A ground-state bootstrap for a spin-½ chain with XXX, XZ, ZX and YY terms

Each site n ∈ ℤ has a spin ½, with Pauli matrices Xₙ, Yₙ, Zₙ, and

H = Σₙ [XₙXₙ₊₁Xₙ₊₂ − 0.75 (XₙZₙ₊₁ + ZₙXₙ₊₁) + 2 YₙYₙ₊₁].

Without a trial state, bound ⟨YₙYₙ₊₁⟩ and the energy per site, e, in every translation-invariant ground state.

Bounds are rounded outwards (lower ones down, upper ones up). Widths and percentages come from the printed bounds.

A ground state is stationary and no local operator A can lower its energy, so ⟨[H, A]⟩ = 0 and ⟨A†[H, A]⟩ ≥ 0. Here

[H, Xₙ] = 2i(−0.75Xₙ₋₁Yₙ − 2Yₙ₋₁Zₙ − 0.75YₙXₙ₊₁ − 2ZₙYₙ₊₁),
[H, Yₙ] = 2i(0.75Xₙ₋₁Xₙ − 0.75Zₙ₋₁Zₙ + 0.75XₙXₙ₊₁ − 0.75ZₙZₙ₊₁ + Xₙ₋₂Xₙ₋₁Zₙ + Xₙ₋₁ZₙXₙ₊₁ + ZₙXₙ₊₁Xₙ₊₂),
[H, Zₙ] = 2i(2Yₙ₋₁Xₙ + 0.75Zₙ₋₁Yₙ + 2XₙYₙ₊₁ + 0.75YₙZₙ₊₁ − Xₙ₋₂Xₙ₋₁Yₙ − Xₙ₋₁YₙXₙ₊₁ − YₙXₙ₊₁Xₙ₊₂).

A semidefinite program over locally translation-invariant density matrices on four spins gives only ⟨YₙYₙ₊₁⟩ ≤ 1. Each line adds one equation, or the real part of one inequality, rescaled and with its strings translated to the origin. It was picked for its gain and brevity, from up to 12 violated ones tried at that step. Its value at the previous optimum and the program's new bound follow.
- A = 3X₂ + iY₁Z₂: ⟨9X₁Z₂ − 40Y₁Y₂ + 12Z₁X₂ − 12Y₁Y₃ − 2X₁X₂X₃⟩ ≥ 12 (was −52.00), and now ⟨YₙYₙ₊₁⟩ ≤ 0.180.
- A = X₁X₂ + Z₁Z₂: ⟨3X₁Z₂ − 16Y₁Y₂ + 3Z₁X₂ + 16Y₁Y₃ − 4X₁X₂X₃⟩ ≥ 0 (was −9.40), and now ⟨YₙYₙ₊₁⟩ ≤ 0.065.
- A = X₁Y₂: ⟨3X₁ − 8Z₁ + 4Z₁X₂ + 4X₁Z₃ + 3X₁X₂X₃ − 3X₁Y₂Y₃ − 3X₁Z₂Z₃ − 8Y₁Z₂Y₃ + 4X₁Z₂X₃X₄⟩ = 0 (was 5.53), and now ⟨YₙYₙ₊₁⟩ ≤ 0.044.
- A = Z₁ + 2X₂ + iY₁Z₂: ⟨4X₁Z₂ + 42Y₁Y₂ − 7Z₁X₂ + 16Y₁Y₃ − 3Z₁Z₃ + 10X₁X₂X₃ + 4X₁X₂Z₄⟩ ≤ −13 (was −8.64), and now ⟨YₙYₙ₊₁⟩ ≤ 0.021.

Starting afresh from e ≤ 2.610:
- A = X₁ + iZ₁Y₂: ⟨3X₁Z₂ − 8Y₁Y₂ + 3Z₁X₂ − 4Y₁Y₃ − 2X₁X₂X₃⟩ ≥ 4 (was −12.26), and now e ≤ 0.077.
- A = X₁X₂ + Z₁Z₂: ⟨3X₁Z₂ − 16Y₁Y₂ + 3Z₁X₂ + 16Y₁Y₃ − 4X₁X₂X₃⟩ ≥ 0 (was −15.54), and now e ≤ −0.549.
- A = Y₁ − 2Y₂: ⟨9X₁Z₂ + 9Z₁X₂ − 30X₁X₂X₃ − 8X₁Z₂Z₃ − 8Z₁Z₂X₃⟩ ≥ 0 (was −10.89), and now e ≤ −0.620.
No short condition was found that clearly improves ⟨YₙYₙ₊₁⟩ ≥ −1.

The state may be averaged over complex conjugation and over the Pauli strings that commute with H, which settles many equations. With the remaining ones that fit the window (for single strings A within it), and the inequalities of all A on k adjacent spins, the bounds are as follows. Widths are those of e, relative to the estimate |e| ≈ 2.13212 from the trial state below.

spins | k | equations | ⟨YₙYₙ₊₁⟩ | e | width / |e| | time
3 | 1 | 1 | −1 to 0.231 | −3.001 to 0.001 | 141% | 0.06 s
4 | 2 | 6 | −1 to −0.083 | −2.245 to −0.691 | 73% | 0.2 s
5 | 3 | 28 | −0.990 to −0.351 | −2.244 to −1.229 | 48% | 2 s
6 | 3 | 120 | −0.972 to −0.395 | −2.244 to −1.244 | 47% | 29 s

A matrix-product state of bond dimension 32 has ⟨YₙYₙ₊₁⟩ = −0.9258 and proves e ≤ −2.13212. On five spins:

conditions | ⟨YₙYₙ₊₁⟩
equations only | −1 to 0.971
equations, k = 1 | −1 to 0.193
equations, k = 2 | −1 to −0.097
equations, k = 3 | −0.990 to −0.351
e ≤ −2.13212 only | −0.988 to −0.673
equations, k = 3, e ≤ −2.13212 | −0.983 to −0.702

The interval from commutators, of width 0.639, is 2.0 times wider than the one from the trial energy, of width 0.315. On five spins positivity alone gives e ≥ −2.244, and commutators add nothing to these digits. Without a trial state, the best bounds are −0.972 ≤ ⟨YₙYₙ₊₁⟩ ≤ −0.395 and −2.244 ≤ e ≤ −1.244. They come from the first table's row for six spins. The programs' certificates are not printed.